Bottom of the lowest band, from local energies, in a body-centred cubic lattice with space group I432

A particle in the infinite continuum has H = −∇² + V, where

V = 12 C₁
C₁ = sin 3x sin 2y sin z − sin 3x sin y sin 2z + cyclic

Lengths are in units of a/2π and energies of (2πħ/a)²/2m, for a cube of side a. Reciprocal vectors G = (h, j, l) have integer entries with h + j + l even, and |G|² = h² + j² + l². Bound the least energy E₀, which is measured from V's mean. “+ cyclic” adds the two images, under x → y → z → x, of all the terms before it in its sum.

Bounds are rounded outwards (lower ones down, upper ones up). Percentages come from the printed numbers.

Term by term V ≥ −(12×6) = −72, and subdividing the cell proves V ≥ v = −35.7. To improve on E₀ ≥ −35.7, write H = (∇ + ∇S)†·(∇ + ∇S) + ε, with S real and periodic. Here ε = V + ∇²S − |∇S|² is the local energy of exp(−S). The first term is nonnegative and annihilates exp(−S), so min ε ≤ E₀ ≤ max ε (Barta).

Build S from C₁. Each symmetrized wave C below has −∇²C = tC, so its coefficient in ∇Cᵢ·∇Cⱼ is that in CᵢCⱼ times (tᵢ + tⱼ − t)/2.

wave | t | size at most
C₁ | 14 | 6
C₂ = cos(x + y) + cos(x − y) + cyclic | 2 | 6
C₃ = cos 2x + cos 2y + cos 2z | 4 | 3
C₄ = cos 2x cos y cos z + cyclic | 6 | 3
C₅ = cos(2x + 2y) + cos(2x − 2y) + cyclic | 8 | 6
C₆ = cos 3x cos y + cos 3x cos z + cyclic | 10 | 6
C₇ = cos 3x cos 2y cos z + cos 3x cos y cos 2z + cyclic | 14 | 6
C₈ = cos 4x + cos 4y + cos 4z | 16 | 3
C₉ = cos 4x cos y cos z + cyclic | 18 | 3
C₁₀ = cos(3x + 3y) + cos(3x − 3y) + cyclic | 18 | 6
C₁₁ = cos 4x cos 2y + cos 4x cos 2z + cyclic | 20 | 6
C₁₂ = cos 4x cos 2y cos 2z + cyclic | 24 | 3
C₁₃ = cos 5x cos y + cos 5x cos z + cyclic | 26 | 6
C₁₄ = cos 4x cos 3y cos z + cos 4x cos y cos 3z + cyclic | 26 | 6
C₁₅ = cos 5x cos 2y cos z + cos 5x cos y cos 2z + cyclic | 30 | 6
C₁₆ = cos(4x + 4y) + cos(4x − 4y) + cyclic | 32 | 6
C₁₇ = cos 6x + cos 6y + cos 6z | 36 | 3
C₁₈ = cos 4x cos 4y cos 2z + cyclic | 36 | 3
C₁₉ = cos 6x cos y cos z + cyclic | 38 | 3
C₂₀ = cos 5x cos 3y cos 2z + cos 5x cos 2y cos 3z + cyclic | 38 | 6
C₂₁ = cos 6x cos 2y + cos 6x cos 2z + cyclic | 40 | 6
C₂₂ = cos 5x cos 4y cos z + cos 5x cos y cos 4z + cyclic | 42 | 6
C₂₃ = cos 6x cos 3y cos z + cos 6x cos y cos 3z + cyclic | 46 | 6
C₂₄ = cos 4x cos 4y cos 4z | 48 | 1
C₂₅ = cos(5x + 5y) + cos(5x − 5y) + cyclic | 50 | 6
C₂₆ = cos 5x cos 4y cos 3z + cos 5x cos 3y cos 4z + cyclic | 50 | 6
C₂₇ = cos 6x cos 4y + cos 6x cos 4z + cyclic | 52 | 6
C₂₈ = cos 6x cos 3y cos 3z + cyclic | 54 | 3
C₂₉ = cos 5x cos 5y cos 2z + cyclic | 54 | 3
C₃₀ = cos 6x cos 4y cos 2z + cos 6x cos 2y cos 4z + cyclic | 56 | 6

C₁² = 3/4 − (1/4) C₂ − (1/4) C₃ + (3/4) C₄ − (1/8) C₅ + (1/4) C₆ − (1/4) C₇ − (1/4) C₈ − (1/2) C₉ − (1/8) C₁₀ + (3/8) C₁₁ + (1/4) C₁₂ + (1/4) C₁₃ + (1/4) C₁₄ − (1/2) C₁₅ − (1/8) C₁₆ − (1/4) C₁₇ − (1/2) C₁₈ + (1/4) C₁₉ + (1/4) C₂₀ + (1/8) C₂₁ + (1/4) C₂₂ − (1/4) C₂₃ + (3/4) C₂₄ − (1/8) C₂₅ − (1/4) C₂₆ + (1/8) C₂₇ + (1/4) C₂₈ + (1/4) C₂₉ − (1/8) C₃₀, so |∇C₁|² = 21/2 − (13/4) C₂ − 3 C₃ + (33/4) C₄ − (5/4) C₅ + (9/4) C₆ − (7/4) C₇ − (3/2) C₈ − (5/2) C₉ − (5/8) C₁₀ + (3/2) C₁₁ + (1/2) C₁₂ + (1/4) C₁₃ + (1/4) C₁₄ + (1/2) C₁₅ + (1/4) C₁₆ + C₁₇ + 2 C₁₈ − (5/4) C₁₉ − (5/4) C₂₀ − (3/4) C₂₁ − (7/4) C₂₂ + (9/4) C₂₃ − (15/2) C₂₄ + (11/8) C₂₅ + (11/4) C₂₆ − (3/2) C₂₇ − (13/4) C₂₈ − (13/4) C₂₉ + (7/4) C₃₀

For S = s₁C₁, ε has mean −10.5 s₁², and its terms include C₁ times 12 − 14 s₁.

The coefficient 6/7 would make ∇²S cancel V. Tuned for a term-by-term estimate, S = 0.17 C₁ gives
ε = −0.30345 + 9.62 C₁ + 0.093925 C₂ + 0.0867 C₃ − 0.238425 C₄ + 0.036125 C₅ − 0.065025 C₆ + 0.050575 C₇ + 0.04335 C₈ + 0.07225 C₉ + 0.0180625 C₁₀ − 0.04335 C₁₁ − 0.01445 C₁₂ − 0.007225 C₁₃ − 0.007225 C₁₄ − 0.01445 C₁₅ − 0.007225 C₁₆ − 0.0289 C₁₇ − 0.0578 C₁₈ + 0.036125 C₁₉ + 0.036125 C₂₀ + 0.021675 C₂₁ + 0.050575 C₂₂ − 0.065025 C₂₃ + 0.21675 C₂₄ − 0.0397375 C₂₅ − 0.079475 C₂₆ + 0.04335 C₂₇ + 0.093925 C₂₈ + 0.093925 C₂₉ − 0.050575 C₃₀.
The waves add up to at most 64.62 in size, so E₀ ≥ −65.0, which is no better than v.

Tuned for the true minimum, S = 0.46 C₁ gives
ε = −2.2218 + 5.56 C₁ + 0.6877 C₂ + 0.6348 C₃ − 1.7457 C₄ + 0.2645 C₅ − 0.4761 C₆ + 0.3703 C₇ + 0.3174 C₈ + 0.529 C₉ + 0.13225 C₁₀ − 0.3174 C₁₁ − 0.1058 C₁₂ − 0.0529 C₁₃ − 0.0529 C₁₄ − 0.1058 C₁₅ − 0.0529 C₁₆ − 0.2116 C₁₇ − 0.4232 C₁₈ + 0.2645 C₁₉ + 0.2645 C₂₀ + 0.1587 C₂₁ + 0.3703 C₂₂ − 0.4761 C₂₃ + 1.587 C₂₄ − 0.29095 C₂₅ − 0.5819 C₂₆ + 0.3174 C₂₇ + 0.6877 C₂₈ + 0.6877 C₂₉ − 0.3703 C₃₀.
Subdivision proves −17.8 ≤ ε ≤ 17 everywhere.

Since min ε is concave in S, it can be maximized numerically, and then proved by subdivision. The listed waves join S in order of their terms' sizes in the last ε above. The shortfall is measured from the upper end of −11.75 ≤ E₀ ≤ −11.74, which Ritz's method and a Schur complement give in 526 fully symmetric functions (the ground state is positive, so it has that symmetry).

waves in S | rounded coefficient of C₁ | E₀ ≥ | relative shortfall | time
C₁ | 0.45 | −17.74 | 51% | 3.6 s
+ C₂, C₄ | 0.45 | −17.21 | 47% | 3.7 s
+ C₆, C₂₃, C₂₆ | 0.50 | −15.04 | 28% | 0.9 s
+ C₇, C₂₂, C₂₈, C₂₉, C₃₀ | 0.60 | −14.25 | 21% | 1.3 s
+ C₃, C₅, C₈, C₉, C₁₀, C₁₁, C₁₂, C₁₃, C₁₄, C₁₅, C₁₆, C₁₇, C₁₈, C₁₉, C₂₀, C₂₁, C₂₄, C₂₅, C₂₇ | 0.60 | −13.06 | 11% | 2.1 s

Add one wave to C₁ and optimize again, for six of the 29 others. C₄ with a rounded coefficient of −0.42 gives E₀ ≥ −17.34 (removing 6.7% of the shortfall), C₆ with −0.047 gives −17.24 (8.3%), C₇ with 0.032 gives −17.12 (10%), C₂₃ with −0.031 gives −16.69 (18%) and C₂₆ with −0.030 gives −16.51 (21%). C₂ removes little or nothing.

Second-order perturbation theory gives −12²×(3/4)/14 ≈ −7.714, which is provably too high, by about 34% of |E₀|.